Glauber dynamics of the Blume–Capel model on the ruby lattice 3.4.6.4

Every site of the ruby lattice 3.4.6.4 (each site has 2 hexagon bonds and 2 triangle bonds) has a spin +, 0 or −. A configuration's weight has a factor 5/4 per bond that is ++ or −− (its inverse if +−). At rate 1 each site is redrawn given the rest. Bound the generator's least nonzero decay rate Δ, for all large periodic systems whose sides are multiples of 6 cells.

All bounds and ranges are rounded outwards (lower limits down, upper ones up). The percentage width comes from the printed bounds.

Dobrushin's bound. A one-site difference between two coupled copies heals at rate 1. It spreads to a neighbour no faster than its influence, the total variation by which it changes that neighbour's law. So Δ ≥ 1 − Σ influence. Throughout, outside neighbours are treated as independent, even if shared or adjacent, which only adds cases. A site's law, as one neighbour (the partner) changes, with one row for each value of its odds, up to symmetry:
other neighbours | odds +:0:− without the partner | odds if the partner is +, 0, − | influence (decimals rounded up)
hexagon bond:
hexagon +, triangle 0− | 1:1:1 | 25:20:16, 1:1:1, 16:20:25 | 9/61
hexagon +, triangle +− | 25:20:16 | 625:400:256, 25:20:16, 1:1:1 | 66/427
hexagon +, triangle +0 | 625:400:256 | 15625:8000:4096, 625:400:256, 25:20:16 | 0.1539
hexagon +, triangle ++ | 15625:8000:4096 | 390625:160000:65536, 15625:8000:4096, 625:400:256 | 0.1461
triangle bond:
hexagon +0, triangle − | 1:1:1 | 25:20:16, 1:1:1, 16:20:25 | 9/61
hexagon ++, triangle − | 25:20:16 | 625:400:256, 25:20:16, 1:1:1 | 66/427
hexagon ++, triangle 0 | 625:400:256 | 15625:8000:4096, 625:400:256, 25:20:16 | 0.1539
hexagon ++, triangle + | 15625:8000:4096 | 390625:160000:65536, 15625:8000:4096, 625:400:256 | 0.1461
Here 1 − (2·66/427 + 2·66/427) gives Δ ≥ 163/427.

Pairs. Minus the generator is a sum H of projectors hₓ = 1 − (conditional average over site x), which commute unless adjacent, so H² ≥ H + Σ{h,h′} over bonds. Also {h,h′} ≥ −c(h + h′), with c the two sites' maximal correlation given the rest. The largest distinct values:
bond | their odds without each other | joint weights | c²
hexagon | 25:20:16, 25:20:16 | [[625,400,256], [400,320,256], [256,256,256]] | 0.0207
hexagon | 25:20:16, 1:1:1 | [[625,500,400], [400,400,400], [256,320,400]] | 0.0212
hexagon | 25:20:16, 16:20:25 | [[625,625,625], [400,500,625], [256,400,625]] | 0.0208
hexagon | 1:1:1, 1:1:1 | [[25,20,16], [20,20,20], [16,20,25]] | 81/3721
triangle | 25:20:16, 25:20:16 | [[625,400,256], [400,320,256], [256,256,256]] | 0.0207
triangle | 25:20:16, 1:1:1 | [[625,500,400], [400,400,400], [256,320,400]] | 0.0212
triangle | 25:20:16, 16:20:25 | [[625,625,625], [400,500,625], [256,400,625]] | 0.0208
triangle | 1:1:1, 1:1:1 | [[25,20,16], [20,20,20], [16,20,25]] | 81/3721
So c ≤ 9/61 on hexagon bonds and 9/61 on triangle bonds. Then 1 − (2·9/61 + 2·9/61) gives Δ ≥ 25/61.

Clusters. A semidefinite program shares the products in H² among the bonds and the connected sets of k sites, so that each set's Σb{h,h′} + Σah is ≥ 0 for every boundary. Then Δ ≥ 1 − Σa, summed over the sets that contain a site.
k | shapes | boundary cases | Δ ≥ (each a constant) | Δ ≥ (each a depends on the neighbours) | unknowns in the latter | seconds
2 | 2 | 56 | 0.409 | 0.429 | 42 | 0.1
3 | 3 | 476 | 0.417 | 0.435 | 216 | 10
Without the positive products of non-neighbours, k = 3 gives 0.434.

Upper bound. Δ ≤ ⟨H²⟩/⟨H⟩ for any test function. Take Σεₓuₓ, with u = 1, 0, −1 on +, 0, − and ε of one sign. With dₓ = hₓuₓ, the ratio is 1 + 2Σ_bonds Re(ε*ε′)⟨dd′⟩/Σ_sites |ε|²⟨d²⟩. Each average lies between its extremes over all boundary conditions of a surrounding patch:
patch | ⟨d²⟩ | ⟨dd′⟩ hexagon | ⟨dd′⟩ triangle | Δ ≤
8 sites (0.03 s) | 0.609 to 0.623 | −0.0879 to −0.0835 | −0.0879 to −0.084 | 0.463
10 sites (0.06 s) | 0.613 to 0.622 | −0.0872 to −0.0846 | −0.0874 to −0.0854 | 0.454
12 sites (0.2 s) | 0.616 to 0.621 | −0.087 to −0.0851 | −0.0873 to −0.0859 | 0.450
Per cell, the last is 1 + (−12·0.0851 − 12·0.0859)/(6·0.621). So 0.435 ≤ Δ ≤ 0.450, a width of 3.3% of the upper bound.